Bound states of a tree with three attractive vertices and three leads

The wires are AB, AC, AD, CE, CF, EG, EH, HI of length 1. Half-infinite leads start at D (two of them) and I. A continuous ψ has the energy ∫ψ′² + Σαψ(vertex)², with α = −2 at E and H; α = −1 at G; α = 0 at A, B, C and F; α = 1 at D and I. Count the levels λ = −κ² below the continuum, and bound them.

Bounds on λ and κ are rounded outwards (lower ones down, upper ones up), and for the supersolution κ coth κℓ is rounded down and κ/sinh κℓ up. Percentages and factors come from the printed bounds, and are rounded up.

For given vertex values, named after the vertices, the least energy is approached with ψ linear on the wires and nearly constant on the leads:

3A² + B² + 3C² + 2D² + E² + F² + 2I² − 2AB − 2AC − 2AD − 2CE − 2CF − 2EG − 2EH − 2HI
= (B − A)² + 2(D − A/2)² + (3/2)(A − 2C/3)² + (F − C)² + (4/3)(C − 3E/4)² + 2(I − H/2)² − (1/2)(H + 2E)² + (9/4)(E − 4G/9)² − (4/9)G².

With two negative squares, there are exactly two negative levels.

Cutting every wire at its midpoint lowers all levels, and forcing ψ = 0 at a vertex's neighbours raises the lowest. Either way, each attractive vertex is left at the centre of a star, whose κ solves one equation.

vertex | cut star | pinned star
E | κ[3 tanh(κ/2)] = 2, κ ≤ 1.223 | unbound: Σ1/ℓ = 3 ≥ 2
G | κ[tanh(κ/2)] = 1, κ ≤ 1.544 | unbound: Σ1/ℓ = 1 ≥ 1
H | κ[2 tanh(κ/2)] = 2, κ ≤ 1.544 | unbound: Σ1/ℓ = 2 ≥ 2

So λ₁ ≥ −2.39. No pinned star binds, though the network does.

For given vertex values, the least energy plus κ²∫ψ² is a quadratic form. Its matrix Q has the diagonal α + κ×(leads) + Σκ coth κℓ and the off-diagonals −κ/sinh κℓ. At κ = 1.23, (κ coth κℓ, κ/sinh κℓ) is (1.459, 0.787) for ℓ = 1. Rounded down and applied to (3, 2, 13, 1, 58, 8, 100, 62, 14), Q gives

A: 4.377×3 − 0.787×(2 + 13 + 1) = 0.539
B: 1.459×2 − 0.787×3 = 0.557
C: 4.377×13 − 0.787×(3 + 58 + 8) = 2.598
D: 4.919×1 − 0.787×3 = 2.558
E: 2.377×58 − 0.787×(13 + 100 + 62) = 0.141
F: 1.459×8 − 0.787×13 = 1.441
G: 0.459×100 − 0.787×58 = 0.254
H: 0.918×62 − 0.787×(58 + 14) = 0.252
I: 3.689×14 − 0.787×62 = 2.852

Such a positive vector with no negative row (a supersolution) makes Q positive semidefinite, so λ₁ ≥ −1.5129. In general Q has one negative pivot for each level below −κ². Take the pivots from A to I.

At κ = 1.224 they are 4.37, 1.31, 4.21, 4.74, 2.22, 1.30, 0.174, 0.172, 0.080, and at 1.223 the negative one is I's −0.069, so −1.4982 ≤ λ₁ ≤ −1.4957.
At κ = 0.574 they are 3.32, 0.837, 2.97, 2.86, 1.02, 0.708, −0.892, 0.335, 0.0070, and at 0.573 the negative ones are G's −0.89 and I's −0.0052, so −0.3295 ≤ λ₂ ≤ −0.3283.

Against those upper bounds, κ² of the deepest cut stars overstates the binding energies by at most 60% and a factor of 7.3, and the supersolution, with κ set just above the numerical ground state's, overstates the first by at most 1.2%.

With R the inverse of the zero-energy form's matrix, changing one α by −1/Rᵥᵥ makes that form singular, and a level passes through zero.

vertex | α | Rᵥᵥ | the count becomes
A | 0 | 1 | 3 for α < −1
B | 0 | 2 | 3 for α < −1/2
C | 0 | 3/4 | 3 for α < −4/3
D | 1 | 3/4 | 3 for α < −1/3
E | −2 | 0 | 2 for every α
F | 0 | 7/4 | 3 for α < −4/7 ≈ −0.571
G | −1 | −9/4 | 1 for α ≥ −5/9 ≈ −0.556
H | −2 | −2 | 1 for α ≥ −3/2
I | 1 | 0 | 2 for every α